Delsarte–Yudin and Cohn–Woo three-point bounds for 18 axes on ℝP⁷ with the long-range repulsion −r^(3/2)

N = 18 undirected axes in ℝ⁸ act as classical particles. Two at an angle θ have the distance r = sin θ. The energy E sums −r^(3/2) over all 153 pairs, and E₀ is its minimum.

Bounds are rounded outwards (lower ones down, upper ones up). The percentages that pairs and triples leave or close come from the printed bounds.

With t = cos²θ, a pair has f(t) = −(1 − t)^(3/4). The zonal polynomials of ℝP⁷ are P₁ = (8t − 1)/7, P₂ = (40t² − 20t + 1)/21, P₃ = (896t³ − 840t² + 180t − 5)/231, P₄ = (3840t⁴ − 5376t³ + 2240t² − 280t + 5)/429, … By the addition theorem, each structure factor S_k = 1 + (1/9) Σ_pairs P_k(t) is a sum of squares. For h = Σ c_k P_k,
E = 162 c₀ − 9 h(1) + Σ_pairs (f − h) + 9 Σ_(k≥1) c_k S_k,
so E₀ ≥ 162 c₀ − 9 h(1) if h ≤ f and c₁, c₂, … ≥ 0.

Where should h touch f? The uniform moments are ⟨t^j⟩ = 1/8, 3/80, … If S₁ to S_m vanished, a particle's 17 partners would have Σ t^j = 18⟨t^j⟩ − 1 = 5/4, −13/40, … up to j = m. Rule m, the Gauss or Radau quadrature for these sums, puts w partners at each root t of a polynomial. As f's derivatives are nonnegative, its Hermite interpolant there is an h ≤ f. Each has c_k ≥ 0, and proves E₀ ≥ 9 Σ w f. The last column is the rule's own 1 + Σ w P_(m+1)(t), which no real configuration can make negative. All entries are calculated from the unrounded t and w.
m | polynomial | t (w) | f(t) | lower bound | S_(m+1)
1 | 68t − 5 | 0.074 (17) | −0.9443 | −144.4825 | 0.79
At m = 2, the rule has a root outside (0, 1). Rule 1 has S₃ = 1.3, S₄ = 0.78, S₅ = 1.1, S₆ = 0.95, S₇ = 1.0, and nothing negative up to k = 12, so by duality those degrees add nothing.

The tangent at t = 0.07 is, to 6 decimals,
h = −0.947027 + 0.763731(t − 0.07)
= −1.000488 + 0.763731t
= −0.905021 + 0.668265 P₁.
Here f − h = (t − 0.07)² f⁽²⁾(ξ)/2 ≥ 0, h(1) = −0.23676 and E₀ ≥ −144.483.

Rule 1 needs equiangular axes with Σ_z (x·z)(z·y) = (9/4) x·y. Among the 16 triangles on a pair, positive minus negative products of cosines would number (1/4)/√t = 0.922, so 8.461 would be positive, which isn't an integer. About one particle, each of its partners would see others at azimuthal cosines 0.213 (×8.461), −0.372 (×7.539), so (from the unrounded values) their structure factors on S⁶ would start 0, 0, 1.04, 0.73, 1.24, 1.34.

For three distinct particles x, y, z let u = x·y, v = x·z, p = y·z − uv and q = (1 − u²)(1 − v²). The zonal polynomials of the azimuths about x become Q₀ = 1, Q₁ = p, Q₂ = (7p² − q)/6, Q₃ = (3p³ − pq)/2, Q₄ = (33p⁴ − 18p²q + q²)/16, Q₅ = (143p⁵ − 110p³q + 15pq²)/48, … Averaged over triples, for i, j of the parity of k, M_k[i, j] = 16⟨u^i v^j Q_k⟩ + ⟨u^(i+j) (1 − u²)^k⟩ is positive semidefinite, by the same addition theorem, and the Gram determinant requires q ≥ p². A semidefinite program adds this up to total degree D, and interval arithmetic verifies its bound (D = 20 lost precision and is left out).
D | moments | nearest shells t (w) with w > 0.06, uncertified | lower bound | seconds
8 | 14 | 0.07 (17) | no gain | 0.1
12 | 33 | 0.07 (17) | no gain | 0.5
16 | 63 | 0.07 (17) | no gain | 1.4

The best of 1000 numerical descents has, numerically, 12 kinds of site, with t from 0.002 to 0.130. Its verified energy gives −144.4825 ≤ E₀ ≤ −144.4690. Random positions average −137.980, so the correlation energy (the amount that the upper bound saves) is 6.489. Pairs alone leave 0.21% of the correlation energy. Triples close 0% of that at D = 8, 0% at D = 12 and 0% at D = 16, leaving 0.21%.